Three bosons in a tilted box with a barrier, in one dimension

Three bosons (ħ = m = 1) move in the continuum between hard walls at x = ±3, in the potential v(x) = 0.5x + 0.5χ[0, 1], where χ is 1 on its interval and 0 elsewhere. They have the Gaussian repulsion w(r) = 2 exp(−r²). E is the lowest level, and E′ the second level.

Bounds, including those on one-particle levels and Onsager's cost, are rounded outwards (lower ones down, upper ones up). Gaps and the percentage recovered come from the printed numbers.

The lowest one-particle levels are:
orbital | free wavenumber | energy to first order in v | certified at least
1 | (1/6)π | 0.137 + 0.152 | −0.319
2 | (1/3)π | 0.548 + 0.049 | 0.707
3 | (1/2)π | 1.234 + 0.083 | 1.403
Dropping w gives E ≥ −3 × 0.319 = −0.957.

Onsager: w is positive definite, so the three particles with countercharges 0.8, 0.9 and 0.7 at −2, −1 and 0.75 have energy ≥ 0, self-terms included. In place of their repulsion, v gains 0.8w(|x + 2|) + 0.9w(|x + 1|) + 0.7w(|x − 0.75|), at a cost of ½(3 + 0.8² + 0.9² + 0.7²)w(0) + 0.72w(1) + 0.63w(1.75) + 0.56w(2.75) ≤ 5.530. The new levels give E ≥ 3 × 1.845 − 5.530 = 0.005, recovering 37% of w's effect (about 2.57).

A preliminary trial state gives E ≤ 1.61. Bazley's inequality w ≥ P[P(w + c)⁻¹P]⁻¹P − c holds for any projection P and shift c > 0. If P keeps the orbital products with energy under the cutoff 1.61 + 3c, all others stay at or above 1.61, and a finite matrix gives the bound. Projected singly, the pairs in the orbitals (1,1,1), even or odd under exchange, would trade means for harmonic means:
pair | number | ⟨w⟩ | 1/⟨1/(w + 0.2)⟩ − 0.2
(1,1) even | 3 | 1.220 | 0.716
First order is about −0.957 + 3 × 1.220 ≈ 2.703. The cutoff 2.21 keeps seven states and gives 1.304. The best trial state's main configurations in the first eight orbitals have these uncertified weights.
orbitals | energy | in that matrix's lowest state | in the best trial state
(1,1,2) | −2 × 0.319 + 0.707 = 0.069 | 0.3778 | 0.3471
(1,1,3) | −2 × 0.319 + 1.403 = 0.765 | 0.3411 | 0.3296
(1,1,1) | −3 × 0.319 = −0.957 | 0.2281 | 0.2664
(2,2,2) | 3 × 0.707 = 2.121 | 0.0198 | 0.0170
(1,2,3) | −0.319 + 0.707 + 1.403 = 1.791 | 0.0327 | 0.0131
(1,2,2) | −0.319 + 2 × 0.707 = 1.095 | under 0.0001 | 0.0099
(2,3,3) | 0.707 + 2 × 1.403 = 3.513 | left out | 0.0034
all others | – | 0.0005 | 0.0135

Rayleigh–Ritz gives upper bounds, and gaps are relative to w's effect, 2.57.
c | cutoff | states | lower | upper | gap | time
0.2 | 2.21 | 7 | 1.30 | 1.67 | 14% | 20 ms
1 | 4.61 | 19 | 1.585 | 1.630 | 1.8% | 20 ms
3 | 10.61 | 62 | 1.60841 | 1.60921 | 0.031% | 30 ms
7 | 22.61 | 193 | 1.608949 | 1.608978 | 0.0011% | 40 ms
15 | 46.61 | 567 | 1.6089638 | 1.6089712 | 0.00029% | 0.13 s
So 1.6089638 ≤ E ≤ 1.6089712. The trial state has ⟨Σw⟩ ≈ 1.45 and largest natural occupations 2.534, 0.387, 0.071, 0.007.

The same method encloses the other states.
state | bound without w | main orbitals and weight | lower | upper | minus E
second level | 0.069 | (1,1,1), 39% | 2.2211039 | 2.2211101 | [0.6121327, 0.6121463]
third level | 0.765 | (1,2,3), 43% | 2.8867354 | 2.8867446 | [1.2777642, 1.2777808]

Other repulsions give:
w | E | E′ − E
0.2 exp(−r²) | [−0.59847, −0.59845] | [0.97013, 0.97016]
0.5 exp(−r²) | [−0.09621, −0.09619] | [0.85578, 0.85582]
exp(−r²) | [0.62973, 0.62975] | [0.65210, 0.65214]
3 exp(−r²) | [2.20115, 2.20117] | [0.82987, 0.82991]